An exciton in a square quantum well

An electron and a hole with m_h/m_e = 3 lie between hard walls at z = 0 and 0.75. With p their relative momentum in the plane and r their distance, H = ½p² − 0.375∂²/∂z_e² − 0.125∂²/∂z_h² − 1/r, in effective atomic units. In the continuum, enclose E, the lowest level with L_z = −1 that is even about the midplane, measured from (8/9)π².

Bounds are rounded outwards (lower ones down, upper ones up), with the costs Δ rounded down, and θ and the lowest K up. Percentages come from the printed bounds, and the one after “at most” is rounded up.

With ρ the distance in the plane, 1/r ≤ 1/ρ gives the two-dimensional level n = 3/2, E ≥ −2/9.

Subband n is sin(nπz/0.75). The next six pairs of electron and hole subbands of even parity, (1, 3), (2, 2), (1, 5), (2, 4), (3, 1) and (3, 3), cost 2, 3, 6, 6, 6 and 8 times (8/9)π² more than the lowest, or at least Δ = 17.5, 26.3, 52.6, 52.6, 52.6 and 70.1. Hydrogen's level n = 2 gives ⟨1/r⟩ ≤ √(2⟨K⟩)/2 for the whole kinetic energy K. The ratio of that bound to K's excess over the threshold falls as K grows. So in the higher subbands it is greatest at their lowest K, about 26.4, where it's √52.8/35 ≤ θ = 0.21. So 0.79Δ is left after the attraction. Let V(ρ) be the elements of 1/r from the lowest subband, with V₁ the diagonal one. Keeping that subband alone, the planar well of depth V₁ bounds E from above. Completing a square with each higher subband's remaining cost gives the deeper well W = V₁ + ΣV²/(0.79Δ), which bounds it from below. The table shows three of the V. Its W sums five, unrounded, and charges the rest of the variance to the sixth Δ.
ρ | 1/ρ | V₁ | V to (1, 3) | V to (2, 2) | V to (1, 5) | variance of 1/r | W | 0.99/ρ + 0.003
0.03 | 33.3 | 10.7 | −2.2 | 4.3 | −0.046 | 73 | 12.9 | 33.0
0.06 | 16.7 | 8.03 | −1.4 | 2.6 | −0.044 | 20 | 8.72 | 16.5
0.1 | 10.0 | 6.19 | −0.87 | 1.6 | −0.039 | 5.9 | 6.42 | 9.90
0.2 | 5.00 | 3.97 | −0.35 | 0.64 | −0.027 | 0.75 | 4.01 | 4.95
0.4 | 2.50 | 2.29 | −0.096 | 0.17 | −0.012 | 0.048 | 2.29 | 2.48
0.7 | 1.43 | 1.38 | −0.025 | 0.043 | −0.0038 | 0.0031 | 1.38 | 1.42
1 | 1.00 | 0.983 | −0.0095 | 0.016 | −0.0016 | 4.5e-4 | 0.983 | 0.993
2 | 0.500 | 0.498 | −0.0013 | 0.0022 | −2.3e-4 | 8.4e-6 | 0.498 | 0.498
4 | 0.250 | 0.250 | −1.7e-4 | 2.8e-4 | −3.0e-5 | 1.4e-7 | 0.250 | 0.251
8 | 0.125 | 0.125 | −2.1e-5 | 3.6e-5 | −3.9e-6 | 2.2e-9 | 0.125 | 0.127
The last column is proved to exceed W, so E ≥ −0.003 − 0.99²/(2·1.5²) ≥ −0.221. The mean squared separation along z is 0.5625·(1/6 − 1/π²) ≈ 0.0368, so far out V₁ ≈ 1/ρ − 0.0184/ρ³.

Fine staircases put V₁'s level between −0.2175643 and −0.2175027, so E ≤ −0.2175027. All the V² add up to the variance of 1/r in the lowest subband, so W's sum can stop after a few terms, with the remainder charged to the next Δ:
terms | next Δ | lower | gap/binding | seconds
0 | 17.5 | −0.2176229 | 0.055% | 0.7
1 | 26.3 | −0.2176071 | 0.048% | 0.6
2 | 52.6 | −0.2176011 | 0.045% | 0.7
3 | 52.6 | −0.2176011 | 0.045% | 0.7
5 | 70.1 | −0.2176005 | 0.045% | 0.7
So one subband misses at most 0.045% of the binding energy, which is taken at the upper bound. The staircases' own error is 63% of the last gap.

The one-subband state has ⟨ρ⟩ ≈ 3.07 and ⟨V₁⟩ ≈ 0.427, and ⟨V²⟩/Δ is 1.3e-4/17.5 ≈ 7.4e-6 for (1, 3), 4.0e-4/26.3 ≈ 1.5e-5 for (2, 2), 1.4e-6/52.6 ≈ 2.7e-8 for (1, 5), 1.1e-5/52.6 ≈ 2.1e-7 for (2, 4) and 1.3e-4/52.6 ≈ 2.5e-6 for (3, 1) (uncertified).

Scaling the width, with each E measured from its own subband:
width | θ | lower | upper | gap/binding
0.225 | 0.063 | −0.2216983 | −0.2216334 | 0.029%
0.45 | 0.13 | −0.2202841 | −0.2202147 | 0.032%
0.6 | 0.17 | −0.2190279 | −0.2189490 | 0.036%
0.75 | 0.21 | −0.2176005 | −0.2175027 | 0.045%
0.9 | 0.25 | −0.216054 | −0.215923 | 0.061%